Cutting an acyclic C₁₃H₁₅ radical into fragments: lower bounds in the Hubbard model

The molecule is C₁₃H₁₅, with the SMILES [CH2]C=C(C=C)C(=CC=C)C(=C)C=C. Its 13 carbons, numbered in that order, have one π orbital each, and the 12 bonds are 1–2–3–4–5, 6–7–8–9, 10–11, 12–13, 3–6, 6–10 and 10–12. The Hamiltonian is H = −t Σ hᵢⱼ + U Σ nᵢ↑nᵢ↓, where hᵢⱼ = Σσ (c†ᵢσ cⱼσ + h.c.) hops along a bond. Here t = 1 and U = 4, so energies are in units of t.

We bound E₀, the lowest energy of this finite lattice model with 13 π electrons, using interacting pieces of at most six atoms.

Bounds are rounded outwards (lower ones down, upper ones up, after a tiny safety margin that can shift even round values). Gaps and percentages come from the printed numbers.

From above, the best determinant found gives −5.580 and a matrix-product state of bond dimension 200 gives E₀ ≤ −6.974, with a hopping energy of −11.8. For a lower bound, put xᵢ = nᵢ − 1 and qᵢ = xᵢ²/2. Since Σxᵢ = 0, the on-site terms equal 4Σqᵢ. If H is cut into pieces, E₀ is at least the sum of their lowest eigenvalues, each taken over all electron numbers N and spins S (Anderson's bound).

Start with the stars (an atom and its neighbours). A piece that lies inside a larger one is dropped. Each term is shared equally among those of the eight pieces that contain it. Like pieces share a row.

piece | how many | N, S | energy ≥
−h₁₂ − (1/2)h₂₃ + 4q₁ + 2q₂ + q₃ | 2 | 3, 1/2 | −1.1619
−(1/2)(h₂₃ + h₃₄ + h₃₆) + 2(q₂ + q₄) + q₃ + q₆ | 1 | 4, 1 | −1.0270
−(1/2)(h₃₆ + h₆₇ + h₆,₁₀) + q₃ + q₆ + (4/3)(q₇ + q₁₀) | 1 | 4, 1 | −1.1152
−(1/2)(h₆₇ + h₇₈) + q₆ + (4/3)q₇ + 2q₈ | 1 | 3, 1/2 | −0.7762
−(1/2)(h₆,₁₀ + h₁₀,₁₂) − h₁₀,₁₁ + q₆ + (4/3)q₁₀ + 4q₁₁ + 2q₁₂ | 1 | 4, 1 | −1.3980
−(1/2)h₇₈ − h₈₉ + (4/3)q₇ + 2q₈ + 4q₉ | 2 | 3, 1/2 | −1.1479

So E₀ ≥ −2×1.1619 − 1.0270 − 1.1152 − 0.7762 − 1.3980 − 2×1.1479 = −8.9360. The pieces' ground states disagree: ⟨h₆₇⟩ is 1.02 in {3, 6, 7, 10} but 1.40 in {6, 7, 8} (the symmetry-averaged trial state has 1.00), and ⟨q₆⟩ is 0.056 in {6, 10, 11, 12} but 0.179 in {3, 6, 7, 10} (the trial state has 0.121). Moving a little of a term to the piece where it contributes the higher energy raises the sum.

The next table tunes the shares, then adds a free-electron piece that spans the whole graph (its minimum is −Σ|one-electron levels|), and then lets overlapping pieces trade terms Sᵢ·Sⱼ, xᵢxⱼ and longer hops that cancel in the sum.

pieces | how many | atoms in each | equal | tuned | free piece | trades | gap/hopping energy | seconds
bonds | 12 | 2 | −14.523 | −14.295 | −11.517 | −11.517 | 39% | 1.7
stars | 8 | 3–4 | −8.936 | −7.755 | −7.755 | −7.674 | 5.9% | 3.9
connected triples | 14 | 3 | −9.890 | −8.639 | −8.594 | −8.523 | 13% | 4.2
connected sets of four | 20 | 4 | −10.087 | −7.656 | −7.655 | −7.526 | 4.7% | 14
bonds with all their neighbours | 7 | 4–6 | −9.017 | −7.455 | −7.455 | −7.349 | 3.2% | 25

For the bonds with all their neighbours, the three steps remove 76%, 0% and 5% of the equal shares' gap.

Here is a whole certificate on the bonds with all their neighbours, with the shares from the column “tuned” rounded. Copies are images under the symmetry (1↔5, 2↔4). A piece's slack is its mean in the symmetry-averaged trial state less its bound.

piece | copies | N, S | energy ≥ | slack
−h₁₂ − 0.75h₂₃ − 0.15(h₃₄ + h₃₆) + 4q₁ + 3.85q₂ + 1.45q₃ + 0.15q₄ − 0.05q₆ | 2 | 4, 0 or 6, 0 | −1.302 | 0.079
−0.1(h₂₃ + h₃₄) − 0.45h₃₆ − 0.35h₆₇ − 0.2h₆,₁₀ + 1.05q₃ + 2.2q₆ + 0.45q₇ | 1 | tie, 5 to 7 electrons | −0.724 | 0.136
0.1q₆ + 0.05q₇ | 1 | 2, 0 or 2, 1 | −0.001 | 0.018
−0.25h₃₆ − 0.3h₆₇ − 0.5h₆,₁₀ − 0.4h₁₀,₁₁ − 0.15h₁₀,₁₂ + 0.05q₃ + 2.15q₆ + 0.2q₇ + 1.55q₁₀ + 1.65q₁₁ − 0.05q₁₂ | 1 | 5, 1/2 or 7, 1/2 | −0.958 | 0.112
−0.35h₆₇ − (h₇₈ + h₈₉) − 0.3q₆ + 3.3q₇ + 4(q₈ + q₉) | 1 | 4, 0 | −1.518 | 0.080
−0.3h₆,₁₀ − 0.6h₁₀,₁₁ − 0.85h₁₀,₁₂ − h₁₂,₁₃ − 0.05q₆ + 2.45q₁₀ + 2.35q₁₁ + 4.05q₁₂ + 4q₁₃ | 1 | 5, 1/2 | −1.688 | 0.015

So E₀ ≥ −2×1.302 − 0.724 − 0.001 − 0.958 − 1.518 − 1.688 = −7.493. The slacks of all copies add up to 0.519, which is this certificate's gap, and 30% of that lies in the piece on {1, 2, 3, 4, 6} and its image. The best entry in the table of all the cuts gives −7.349 ≤ E₀ ≤ −6.974.